Cutting a nine-site piece of the triangular lattice into fragments: lower bounds in the attractive Hubbard model

The sites, with one orbital each, lie on a triangular grid:

 1   2
   3   4   5
 6   7   8
   9

The 15 nearest-neighbour bonds are 1–2–3–4–5, 6–7–8, 1–3, 2–4, 3–6, 3–7, 4–7, 4–8, 5–8, 6–9 and 7–9. The Hamiltonian is H = −t Σ hᵢⱼ + U Σ nᵢ↑nᵢ↓, where hᵢⱼ = Σσ (c†ᵢσ cⱼσ + h.c.) hops along a bond. Here t = 1 and U = −2, so energies are in units of t.

We bound E₀, the lowest energy of this finite lattice model with eight electrons, using interacting pieces of at most six sites.

Bounds are rounded outwards (lower ones down, upper ones up). Gaps and percentages come from the printed numbers.

From above, the best determinant found gives −17.021 and a Lanczos vector of spin 0 over 15,876 determinants gives E₀ ≤ −17.602, with a hopping energy of −12.5. For a lower bound, put xᵢ = nᵢ − 1 and qᵢ = xᵢ²/2. Since Σxᵢ = −1, the on-site terms equal −2Σqᵢ + 1, and any multiple μ(Σxᵢ + 1) can be subtracted. If H is cut into pieces, E₀ is at least the sum of their lowest eigenvalues, each taken over all electron numbers N and spins S (Anderson's bound).

Start with the bonds. Each term is shared equally among those of the 15 pieces that contain it. Here μ = −1.8, which leaves a constant of 2.8. Like pieces share a row.

piece | how many | N, S | energy ≥
−h₁₂ − q₁ − (2/3)q₂ + 0.9x₁ + 0.6x₂ | 3 | 2, 0 | −2.493
−h₁₃ − q₁ − 0.4q₃ + 0.9x₁ + 0.36x₃ | 3 | 2, 0 | −2.479
−h₂₃ − (2/3)q₂ − 0.4q₃ + 0.6x₂ + 0.36x₃ | 6 | 2, 0 | −2.303
−h₃₄ − 0.4(q₃ + q₄) + 0.36(x₃ + x₄) | 3 | 2, 0 | −2.210

So E₀ ≥ 2.8 − 3×2.493 − 3×2.479 − 6×2.303 − 3×2.210 = −32.564. The pieces' ground states disagree: ⟨q₃⟩ is 0.275 in {3, 4} but 0.313 in {1, 3} (the symmetry-averaged trial state has 0.311). Moving a little of a term to the piece where it contributes the higher energy raises the sum.

The next table tunes the shares, then adds a free-electron piece that spans the whole graph (its minimum is −Σ|one-electron levels|), and then lets overlapping pieces trade terms Sᵢ·Sⱼ, xᵢxⱼ and longer hops that cancel in the sum. Each entry has its own tuned μ. A piece that lies inside a larger one is dropped.

pieces | how many | sites in each | equal | tuned | free piece | trades | gap/hopping energy | seconds
bonds | 15 | 2 | −32.473 | −31.874 | −20.252 | −20.252 | 21% | 0.5
stars (a site and its neighbours) | 3 | 6 | −19.853 | −18.373 | −18.272 | −18.063 | 3.7% | 3.4
connected triples | 28 | 3 | −25.816 | −22.479 | −19.427 | −19.337 | 14% | 2.1
triangles | 7 | 3 | −23.299 | −22.479 | −19.427 | −19.425 | 15% | 0.6
connected sets of four | 48 | 4 | −24.580 | −19.384 | −18.742 | −18.652 | 8.4% | 7.5
fused triangles (joined in pairs where they share a bond) | 6 | 4 | −21.051 | −19.401 | −18.742 | −18.684 | 8.7% | 0.5

For the stars, the three steps remove 66%, 4% and 9% of the equal shares' gap.

Here is a whole certificate on the stars, with the shares from the column “trades” rounded. Here μ = 0.35, which leaves a constant of 0.65. Copies are images under the symmetries of H. A piece's slack is its mean in the symmetry-averaged trial state less its bound.

piece | copies | N, S | energy ≥ | slack
−0.83h₁₂ − 0.71h₁₃ − 0.21h₁₄ − 0.14(h₁₆ + h₂₇) − 0.1h₁₇ − 0.88h₂₃ − 0.54h₂₄ − 0.03h₂₆ − 0.43h₃₄ − 0.24h₃₆ − 0.27h₃₇ − 0.09h₄₆ − 0.12h₄₇ − 0.05h₆₇ − 2q₁ − 1.99q₂ − 2.04q₃ + 0.01q₄ − 0.01q₆ + 0.03q₇ − 0.36x₁ − 0.41x₂ − 0.57x₃ − 0.14x₄ + 0.01x₆ − 0.04x₇ − 0.01(x₂x₃ + x₂x₄ + x₂x₇ + x₃x₇) + 0.01(x₃x₄ + x₃x₆ + x₄x₆ + x₆x₇) + 0.07S₂·S₃ − 0.34S₂·S₄ + 0.06S₂·S₇ − 0.15S₃·S₄ + 0.34S₃·S₆ + 0.29S₃·S₇ − 0.06S₄·S₆ − 0.14S₄·S₇ − 0.07S₆·S₇ | 3 | 6, 0 | −5.239 | 0.120
−0.17(h₁₂ + h₅₈ + h₆₉) − 0.29(h₁₃ + h₄₅ + h₇₉) + 0.21(h₁₄ + h₃₉ + h₅₇) + 0.14(h₁₆ + h₂₅ + h₈₉) + 0.1(h₁₇ + h₃₅ + h₄₉) − 0.07(h₂₃ + h₄₈ + h₆₇) − 0.22(h₂₄ + h₃₆ + h₇₈) + 0.03(h₂₆ + h₂₈ + h₆₈) + 0.23(h₂₇ + h₃₈ + h₄₆) − 0.18(h₃₄ + h₃₇ + h₄₇) + 0.01(x₁ + x₅ + x₉) + 0.05(x₂ + x₆ + x₈) + 0.4(x₃ + x₄ + x₇) | 1 | free | −3.037 | 0.143

So E₀ ≥ 0.65 − 3×5.239 − 3.037 = −18.104. The slacks of all copies add up to 0.503, which is this certificate's gap up to rounding, and 72% of that lies in the piece on {1, 2, 3, 4, 6, 7} and its images. The best entry in the table of all the cuts gives −18.063 ≤ E₀ ≤ −17.602.